The anatomy of a DQG certificate for FCS⁻, (14e, 10o)

The model geometry is Cs, with these bond lengths in Å: C–F 1.40; C–S 1.68. Angle: S–C–F 110°. H is the Coulomb Hamiltonian of 14 electrons in the 10 natural orbitals of a ¹A′ CASSCF/cc-pVDZ solution, with 9 inner orbitals (8 a′, 1 a″) kept full. This finite model is defined by its integrals in double precision, and its lower bounds say nothing about the continuum.

Orbitals (Cs labels; main atomic weights):
1 (a′): on F; F 2p 87%
2 (a′): on S; S 3p 81%, F 2p 10%
3 (a″): F 2pπ
4 (a′): σ(C–F, C–S); C 2s 65%, S 3p 15%
5 (a′): σ(C–S); C 2p 53%, S 3p 27%
6 (a′): σ(C–F, C–S); F 2p 48%, C 2p 26%
7 (a″): π(C–S); S 3p 76%, C 2p 22%
8 (a″): π*(C–F, C–S); C 2p 70%, S 3p 23%
9 (a′): σ*(C–F, C–S); C 2p 39%, C 2s 19%, F 2p 15%
10 (a′): σ*(C–S); C 2p 52%, S 3p 27%

The determinant Φ with occupations |2222222000⟩ lies at −534.7758 hartree. E is H's lowest singlet eigenvalue, in millihartree (mEh) from there, and −E will be called the correlation energy. Which spin and symmetry blocks of the D, Q and G conditions carry the lower bound, and which squares hold its slack?

Energy bounds are rounded outwards (lower ones down, upper ones up). The gaps and percentages that follow come from the printed numbers, except the channels' shares in Φ and Ψ, which are rounded to add up to 100%.

⟨H⟩ is linear in the one- and two-electron density matrices (the moments), so its minimum under conditions that every state obeys is a lower bound, here certified in interval arithmetic. The minimizing moments are called the optimum. With annihilators a, occupations n = a†a and their total N, ⟨B†B⟩ ≥ 0 for any linear combination B of monomials aa (D), a†a† (Q) or a†a (G). The moments are spin-invariant, and obey the sum rules ⟨X(N − 14)⟩ = ⟨XS_z⟩ = 0 for X = 1 or a†a. So the 14 electrons form 28 singlet and 63 triplet pairs, and the 6 holes 6 and 9. The singlet operators are P(p,q) = (a_p↑a_q↓ + a_q↑a_p↓)/√2, P(p,p) = a_p↑a_p↓ and C(p,q) = (a†_p↑a_q↑ + a†_p↓a_q↓)/√2, and the triplets are represented by R(p,q) = a_p↑a_q↑ and M(p,q) = a†_p↑a_q↓. Each condition thus splits into a singlet and a triplet channel, which are matrices with a row for each operator.

Full CI (2,528 ¹A′ functions) gives a state Ψ with the leading weights |2222222000⟩ 0.937, |2222220200⟩ 0.0095, |2222121101⟩ 0.0061, |2212212110⟩ 0.0044, |2220222200⟩ 0.0041, |2222112011⟩ 0.0037 and occupations 1.998, 1.997, 1.988, 1.984, 1.970, 1.969, 1.963, 0.062, 0.037, 0.032. Ψ proves E ≤ −95.89 and is numerically exact, so a lower bound's gap to that is its own slack. DQG gives E ≥ −105.51 in 2.8 s, a gap of 9.62 mEh, or 10% of the correlation energy.

The multipliers found write H − L = Σ w B†B, with L the bound and w ≥ 0 in mEh, up to the sum rules and the spin average. So in Φ the squares add up to −L = 105.51 mEh. These are the largest, with the leading terms of each normalized B (all such details are uncertified).
block | terms of B that annihilate Φ | its other terms | w | ⟨B†B⟩ in Φ | product
G singlet A′ | 0.41 C(6,10) + 0.41 C(5,10) + 0.37 C(5,9) + … | −0.14 C(2,2) + 0.13 C(8,7) − 0.13 C(7,7) + 0.13 C(4,4) + 0.07 C(10,6) + … | 1022 | 0.036 | 36.8
G singlet A′ | 0.55 C(6,9) − 0.29 C(3,8) − 0.28 C(5,9) + … | 0.21 C(3,3) + 0.16 C(1,1) − 0.15 C(7,7) − 0.11 C(4,4) − 0.10 C(2,2) + … | 1536 | 0.019 | 29.2
Q singlet A′ | 0.83 P†(4,4) + 0.27 P†(2,4) − 0.26 P†(1,4) + … | 0.09 P†(8,8) + 0.06 P†(10,10) + 0.03 P†(9,9) − 0.02 P†(9,10) | 712 | 0.014 | 9.97
G triplet A′ | 0.49 M(6,9) − 0.40 M(3,8) − 0.37 M(5,9) + … | −0.05 M(9,6) + 0.05 M(9,5) + 0.05 M(10,6) + 0.03 M(9,4) + 0.03 M(8,3) + … | 476 | 0.0099 | 4.71
That is 76% of the sum.

In Ψ they add up to the gap, and the bound would be exact if every B annihilated Ψ. These are the largest there.
block | terms of B that annihilate Φ | its other terms | w | ⟨B†B⟩ in Ψ | product
G singlet A′ | 0.41 C(6,10) + 0.41 C(5,10) + 0.37 C(5,9) + … | −0.14 C(2,2) + 0.13 C(8,7) − 0.13 C(7,7) + 0.13 C(4,4) + 0.07 C(10,6) + … | 1022 | 0.00087 | 0.889
G singlet A′ | 0.55 C(6,9) − 0.29 C(3,8) − 0.28 C(5,9) + … | 0.21 C(3,3) + 0.16 C(1,1) − 0.15 C(7,7) − 0.11 C(4,4) − 0.10 C(2,2) + … | 1536 | 0.00051 | 0.783
Q singlet A′ | 0.83 P†(4,4) + 0.27 P†(2,4) − 0.26 P†(1,4) + … | 0.09 P†(8,8) + 0.06 P†(10,10) + 0.03 P†(9,9) − 0.02 P†(9,10) | 712 | 0.00090 | 0.641
G singlet A′ | 0.48 C(1,6) − 0.42 C(4,10) − 0.39 C(5,9) + … | −0.08 C(5,5) + 0.07 C(6,6) + 0.05 C(4,4) − 0.04 C(7,7) − 0.04 C(2,2) + … | 307 | 0.0016 | 0.491
That is 29% of the sum.

Each channel's share of those two sums, over all its squares before rounding, and the bound without it:
channel | rows | in Φ | in Ψ | E ≥ without it | factor on the gap
D singlet | 55 | 4% | 4% | −106.96 | ×1.15
D triplet | 45 | < 1% | < 1% | −105.51 | ×1.00
Q singlet | 55 | 19% | 16% | −127.2 | ×3.25
Q triplet | 45 | 2% | 16% | −113.45 | ×1.83
G singlet | 100 | 67% | 48% | −362 | ×27.7
G triplet | 100 | 8% | 16% | −112.18 | ×1.69

Without the G singlet, the optimum violates G, for example on orbitals 5 [σ(C–S)], 7 [π(C–S)], 8 [π*(C–F, C–S)] and 10 [σ*(C–S)]. Take B₁ = a†₈↑a₇↑, B₂ = a†₇↓a₈↓ and B₃ = a†₅↑a₁₀↑.
rounded mean of | Ψ | optimum
B₁†B₁ = n₇↑(1−n₈↑) = n₇↑ − n₇↑n₈↑ | 0.969 | 0.834
B₂†B₂ = (1−n₇↓)n₈↓ = n₈↓ − n₇↓n₈↓ | 0.018 | 0.070
B₃†B₃ = (1−n₅↑)n₁₀↑ = n₁₀↑ − n₅↑n₁₀↑ | 0.007 | 0.053
B₁†B₂ = a†₇↑a₈↑a†₇↓a₈↓ = a†₇↑a†₇↓a₈↓a₈↑ | −0.097 | −0.216
B₁†B₃ = a†₇↑a₈↑a†₅↑a₁₀↑ = −a†₅↑a†₇↑a₁₀↑a₈↑ | −0.035 | −0.162
B₂†B₃ = a†₈↓a₇↓a†₅↑a₁₀↑ = −a†₅↑a†₈↓a₁₀↑a₇↓ | 0.007 | 0.001
For B = B₁ + 2B₂ + 2B₃, the last column gives ⟨B†B⟩ = 0.834 + 4×0.070 + 4×0.053 − 4×0.216 − 4×0.162 + 8×0.001 = −0.178, against 0.597 in Ψ.

Without the Q singlet, the optimum violates Q, for example on orbitals 7 [π(C–S)] and 8 [π*(C–F, C–S)]. Take B₁ = a†₈↑a†₈↓ and B₂ = a†₇↑a†₇↓.
rounded mean of | Ψ | optimum
B₁†B₁ = (1−n₈↑)(1−n₈↓) = 1 − n₈↑ − n₈↓ + n₈↑n₈↓ | 0.957 | 0.922
B₂†B₂ = (1−n₇↑)(1−n₇↓) = 1 − n₇↑ − n₇↓ + n₇↑n₇↓ | 0.011 | −0.005
B₁†B₂ = a₈↓a₈↑a†₇↑a†₇↓ = a†₇↑a†₇↓a₈↓a₈↑ | −0.097 | −0.136
The last column's −0.005 for B₂ is already impossible, and the cross term makes it worse. For B = B₁ + 5B₂, ⟨B†B⟩ = 0.922 − 25×0.005 − 10×0.136 = −0.563, against 0.262 in Ψ.

Without the Q triplet, the optimum violates Q, for example on orbitals 7 [π(C–S)] and 8 [π*(C–F, C–S)]. For B = a†₇↑a†₈↑, B†B = (1−n₇↑)(1−n₈↑) = 1 − n₇↑ − n₈↑ + n₇↑n₈↑ has the mean 0.001 in Ψ, but −0.002 in that optimum.

Without the G triplet, the optimum violates G, for example on orbital 4 [σ(C–F, C–S)]. For B = a†₄↑a₄↓, B†B = (1−n₄↑)n₄↓ = n₄↓ − n₄↑n₄↓ has the mean 0.002 in Ψ, but −0.004 in that optimum.

Dropping a single symmetry block of G gives these lower bounds, and factors on the gap.
symmetry | rows | singlet | triplet
A′ | 58 | −360 (×27.5) | −111.92 (×1.67)
A″ | 42 | −108.50 (×1.31) | −105.74 (×1.02)